The one-dimensional soft-Coulomb model of [He–He–H–H–H]³⁺

Four electrons on a continuous line repel by w(r) = 1/√(r² + 1), in atomic units. Fixed nuclei of charges 2, 2, 1, 1 and 1 at x = −3, −1.5, 0, 1.5 and 3 attract each with v(x) = −2/√((x + 3)² + 1) − 2/√((x + 1.5)² + 1) − 1/√(x² + 1) − 1/√((x − 1.5)² + 1) − 1/√((x − 3)² + 1). E is the lowest triplet, and E′ the second triplet. Nuclear repulsion is not included.

Bounds, including those on v, orbital energies and Onsager's cost, are rounded outwards (lower ones down, upper ones up). Gaps and the percentage recovered come from the printed numbers.

Cutting the line at ±11 with Neumann conditions can only lower E, and v ≥ −0.699 outside. With one, two, three or four electrons out there, their repulsion dropped and the rest bounded as below, the energy is at least −9.265 − 0.699 = −9.964, −6.951 − 2 × 0.699 = −8.349, −3.824 − 3 × 0.699 = −5.921 or −4 × 0.699 = −2.796. So a lower bound for |x| < 11 holds on the whole line, up to −9.964.

At the nuclei, v(−3) = −2 − 2/√3.25 − 1/√10 − 1/√21.25 − 1/√37 = −3.807, v(−1.5) = −2/√3.25 − 2 − 1/√3.25 − 1/√10 − 1/√21.25 = −4.197, v(0) = −2/√10 − 2/√3.25 − 1 − 1/√3.25 − 1/√10 = −3.613, v(1.5) = −2/√21.25 − 2/√10 − 1/√3.25 − 1 − 1/√3.25 = −3.176 and v(3) = −2/√37 − 2/√21.25 − 1/√10 − 1/√3.25 − 1 = −2.634. Inside the cuts, orbitals 1 to 5 have energies of at least −3.824, −3.227, −2.787, −2.345, −1.910. Dropping w gives E ≥ −2 × 3.824 − 3.227 − 2.787 = −13.662.

Onsager: w is positive definite, so the four electrons with countercharges 1, 1.1, 0.7, 0.5 and 0.4 at −3, −1.5, 0, 1.5 and 3 have energy ≥ 0, self-terms included. In place of their repulsion, v becomes −1/√((x + 3)² + 1) − 0.9/√((x + 1.5)² + 1) − 0.3/√(x² + 1) − 0.5/√((x − 1.5)² + 1) − 0.6/√((x − 3)² + 1), at a cost of ½(4 + 1² + 1.1² + 0.7² + 0.5² + 0.4²)w(0) + 2.42w(1.5) + 1.53w(3) + 0.94w(4.5) + 0.4w(6) ≤ 5.651. The new levels inside the cuts give E ≥ −2 × 1.683 − 1.347 − 1.091 − 5.651 = −11.455, recovering 79% of w's effect (about 2.78).

A preliminary trial state gives E ≤ −10.87. Bazley's inequality w ≥ P[P(w + c)⁻¹P]⁻¹P − c holds for any projection P and shift c > 0. If P keeps the orbital products with energy under the cutoff −10.87 + 6c, all others stay at or above −10.87, and a finite matrix gives the bound. Projected singly, the pairs in the orbitals (1,1,2,3), even or odd under exchange, would trade means for harmonic means:
pair | number | ⟨w⟩ | 1/⟨1/(w + 0.1)⟩ − 0.1
(1,1) even | 1 | 0.734 | 0.672
(1,2) odd | 1.5 | 0.567 − 0.108 ≈ 0.459 | 0.416
(1,2) even | 0.5 | 0.567 + 0.108 ≈ 0.675 | 0.592
(1,3) odd | 1.5 | 0.463 − 0.046 ≈ 0.417 | 0.368
(1,3) even | 0.5 | 0.463 + 0.046 ≈ 0.509 | 0.398
(2,3) odd | 1 | 0.492 − 0.124 ≈ 0.368 | 0.309
First order is about −13.662 + 0.734 + 1.5 × 0.459 + 0.5 × 0.675 + 1.5 × 0.417 + 0.5 × 0.509 + 0.368 ≈ −10.654. The cutoff −10.27 keeps 120 triplets and gives −10.889. The best trial state's main configurations in the first eight orbitals have these uncertified weights.
orbitals | energy | in that matrix's lowest state | in the best trial state
(1,1,2,3) | −2 × 3.824 − 3.227 − 2.787 = −13.662 | 0.7309 | 0.7267
(1,1,2,4) | −2 × 3.824 − 3.227 − 2.345 = −13.220 | 0.1345 | 0.1346
(1,1,2,5) | −2 × 3.824 − 3.227 − 1.910 = −12.785 | 0.0615 | 0.0626
(1,1,3,4) | −2 × 3.824 − 2.787 − 2.345 = −12.780 | 0.0291 | 0.0292
(1,2,3,4) | −3.824 − 3.227 − 2.787 − 2.345 = −12.183 | 0.0188 | 0.0199
(1,1,3,5) | −2 × 3.824 − 2.787 − 1.910 = −12.345 | 0.0066 | 0.0070
(1,2,3,3) | −3.824 − 3.227 − 2 × 2.787 = −12.625 | 0.0053 | 0.0055
all others | – | 0.0133 | 0.0145

Rayleigh–Ritz with walls at ±11 gives upper bounds, and gaps are relative to w's effect, 2.78.
c | cutoff | Neumann states | lower | upper | gap | time
0.1 | −10.27 | 120 | −10.889 | −10.875 | 0.50% | 0.11 s
0.3 | −9.07 | 370 | −10.8809 | −10.8767 | 0.15% | 0.23 s
0.5 | −7.87 | 934 | −10.8789 | −10.8771 | 0.065% | 0.75 s
So −10.8789 ≤ E ≤ −10.8771. The trial state has ⟨Σw⟩ ≈ 2.58 and largest natural occupations 1.986, 1.001, 0.996, 0.013, with 1.13311, 1.17531, 0.69693, 0.55742 and 0.43723 electrons nearest to x = −3, −1.5, 0, 1.5 and 3.

The same method encloses the other state.
state | bound without w (inside the cuts) | main orbitals and weight | lower | upper | minus E
second triplet | −13.220 | (1,1,2,4), 39% | −10.4968 | −10.4949 | [0.3803, 0.3840]

Moving the five nuclei gives:
spacings | nuclear repulsion | that plus E | E′ − E
0.5, 0.5, 0.5, 0.5 | 8w(0.5) + 5w(1) + 4w(1.5) + 2w(2) = 13.8042 | [−0.2171, −0.2149] | [0.4946, 0.5006]
1, 1, 1, 1 | 8w(1) + 5w(2) + 4w(3) + 2w(4) = 9.6429 | [−2.6654, −2.6627] | [0.4810, 0.4900]
1.5, 1.5, 1.5, 1.5 | 8w(1.5) + 5w(3) + 4w(4.5) + 2w(6) = 7.21526 | [−3.6637, −3.6618] | [0.3803, 0.3840]
2, 2, 2, 2 | 8w(2) + 5w(4) + 4w(6) + 2w(8) = 5.6961 | [−4.0519, −4.0487] | [0.2774, 0.2865]
3, 3, 3, 3 | 8w(3) + 5w(6) + 4w(9) + 2w(12) = 3.9596 | [−4.2178, −4.2121] | [0.1720, 0.1831]
The total falls at each step outwards.